Building the Kantorovich potential of six electrons on 13 sites of a square lattice

A finite lattice model has six electrons, at most one per site. The sites are A (1,0), B (3,0), C (0,1), D (1,1), E (2,1), F (3,1), G (0,2), H (1,2), J (2,2), K (3,2), L (1,3), M (2,3), P (3,3):

    A   B
  C D E F
  G H J K
    L M P

The Coulomb pair energy 36/r is rounded to w = 36, 25, 18, 16, 13, 12, 11, 10 at squared distances r² = 1, 2, 4, 5, 8, 9, 10, 13. The mean occupations are ρ = A 0.25, B 0.45, C 0.45, D 0.2, E 0.75, F 0.5, G 0.5, H 0.2, J 0.7, K 0.55, L 0.2, M 0.65, P 0.6. A plan is a mixture of configurations (lists of occupied sites) with these means, and V is the least mean repulsion of any plan. No quantum state with these occupations has less.

The pair energies are
   B  C  D  E  F  G  H  J  K  L  M  P
A 18 25 36 25 16 16 18 16 13 12 11 10
B    11 16 25 36 10 13 16 18 10 11 12
C       36 18 12 36 25 16 11 16 13 10
D          36 18 25 36 25 16 18 16 13
E             36 16 25 36 25 16 18 16
F                11 16 25 36 13 16 18
G                   36 18 12 25 16 11
H                      36 18 36 25 16
J                         36 25 36 25
K                            16 25 36
L                               36 18
M                                  36

Given any potential u on the sites, call a configuration's repulsion minus its sum of u its net energy. If c is the lowest of the 1716 net energies, averaging gives V ≥ c + Σ u_i ρ_i. Start from the Hartree potential Σ_{j≠i} w_ij ρ_j, rounded: u = A 99, B 94, C 96, D 136, E 127, F 126, G 96, H 142, J 142, K 132, L 117, M 119, P 109. The lowest is ADFJLP, with c = 288 − 99 − 136 − 126 − 142 − 117 − 109 = −441, so V ≥ −441 + 710.25 = 269.25.

If every lowest configuration has at most k electrons in a set S, but ρ(S) > k, raising u on S by δ gains δ(ρ(S) − k), until a fuller configuration ties. Each step scans many sets for an S with a large gain. It lists the configurations that are lowest, then one that ties with them soonest and its present net energy.
1. S = EJKMP has ρ = 3.25 but gets 2 from ADFJLP. BDJKLP has 3 there, at 300 − 94 − 136 − 142 − 132 − 117 − 109 = −430, so δ = 11. Now u = (99, 94, 96, 136, 138, 126, 96, 142, 153, 143, 117, 130, 120), c = −463, V ≥ 283.
2. S = ABCEFGJMP has ρ = 4.85 but gets at most 4 from ADFJLP, BDJKLP. ACFJLP has 5 there, at 257 − 99 − 96 − 126 − 153 − 117 − 120 = −454, so δ = 9. Now u = (108, 103, 105, 136, 147, 135, 105, 142, 162, 143, 117, 139, 129), c = −499, V ≥ 290.65.
3. S = EGJKP has ρ = 3.1 but gets 2 from ACFJLP, ADFJLP. AFGJLP has 3 there, at 259 − 108 − 135 − 105 − 162 − 117 − 129 = −497, so δ = 2. Now u = (108, 103, 105, 136, 149, 135, 107, 142, 164, 145, 117, 139, 131), c = −503, V ≥ 292.85.
4. S = BEFJKMP has ρ = 4.2 but gets at most 4 from ACFJLP, ADFJLP, AFGJLP, AFGJMP, DFGJMP. BCEJMP has 5 there, at 299 − 103 − 105 − 149 − 164 − 139 − 131 = −492, so δ = 11. Now u = (108, 114, 105, 136, 160, 146, 107, 142, 175, 156, 117, 150, 142), c = −547, V ≥ 295.05.
5. S = ADEGKL has ρ = 2.45 but gets at most 2 from AFGJMP, BCEJMP, CEFJMP, DFGJMP. BEGJKM has 3 there, at 318 − 114 − 160 − 107 − 175 − 156 − 150 = −544, so δ = 3. Now u = (111, 114, 105, 139, 163, 146, 110, 142, 175, 159, 120, 150, 142), c = −553, V ≥ 296.4.
6. S = ACDEKLP has ρ = 3 but gets 2 from AFGJMP, BEGJKM, DFGJMP. AEFGJP has 3 there, at 295 − 111 − 163 − 146 − 110 − 175 − 142 = −552, so δ = 1. Now u = (112, 114, 106, 140, 164, 146, 110, 142, 175, 160, 121, 150, 143), c = −555, V ≥ 297.4.
7. S = ACDGKL has ρ = 2.15 but gets at most 2 from AEFGJP, AEFHMP, AFGJMP, BCEHKM, BEGJKM, CEFJLP, DFGJMP. AEGJKP has 3 there, at 311 − 112 − 164 − 110 − 175 − 160 − 143 = −553, so δ = 2. Now u = (114, 114, 108, 142, 164, 146, 112, 142, 175, 162, 123, 150, 143), c = −559, V ≥ 297.7.
8. S = FK has ρ = 1.05 but gets 1 from AEFGJP, AEGJKP, AEGKMP, AFGJMP, BCEHKM, BDEGKM, BDGJKM, BDGJKP, BDJKLP, BEGJKM, CEFJLP, DFGJMP. AEFGKM has 2 there, at 292 − 114 − 164 − 146 − 112 − 162 − 150 = −556, so δ = 3. Now u = (114, 114, 108, 142, 164, 149, 112, 142, 175, 165, 123, 150, 143), c = −562, V ≥ 297.85.
9. S = ABCDEFJKMP has ρ = 5.1 but gets 5 from 15 configurations. BCEJKM has 6 there, at 315 − 114 − 108 − 164 − 175 − 165 − 150 = −561, so δ = 1. Now u = (115, 115, 109, 143, 165, 150, 112, 142, 176, 166, 123, 151, 144), c = −567, V ≥ 297.95.

No set is short now, yet the lowest configurations still can't be mixed into ρ. Maximizing over all potentials at once, a linear program, gives u = (114, 115, 108, 142, 165, 151, 111, 142, 176, 167, 122, 151, 145), c = −567 and V ≥ 298. Its lowest configurations do yield a plan, which attains that bound:
probability | configuration | repulsion | sum of u
0.2 | BCEHKM | 281 | 848
0.15 | AEFGJP | 295 | 862
0.15 | CEFJLP | 300 | 867
0.1 | BCEJKM | 315 | 882
0.1 | DFGJMP | 309 | 876
0.05 | AEGKMP | 286 | 853
0.05 | AFGJMP | 281 | 848
0.05 | BDJKLP | 300 | 867
0.05 | BEGJKM | 318 | 885
0.05 | BEGKMP | 287 | 854
0.05 | DFGJKM | 331 | 898
Hence V = 0.2·281 + 0.15·295 + 0.15·300 + 0.1·315 + 0.1·309 + 0.05·286 + 0.05·281 + 0.05·300 + 0.05·318 + 0.05·287 + 0.05·331 = 298, which is 57.27 below the mean field, Σ_{i<j} w_ij ρ_i ρ_j ≈ 355.27. Relative to that 57.27, the gap was 50% initially, 13% after step 2, 2.8% after step 5, 0.52% after step 7 and 0.087% after step 9.

A state with this density exceeds V by its mean net energy above c. The next configurations are ABEHKM (1 above), AEFHMP (1 above), AEFJLP (1 above), BCEKMP (1 above), BDEGKM (1 above) and BDEKMP (1 above), which ties with two others. So any state with this density, quantum or classical, whose repulsion is at most 298.1 has at least 90% of its probability on the 19 lowest ones.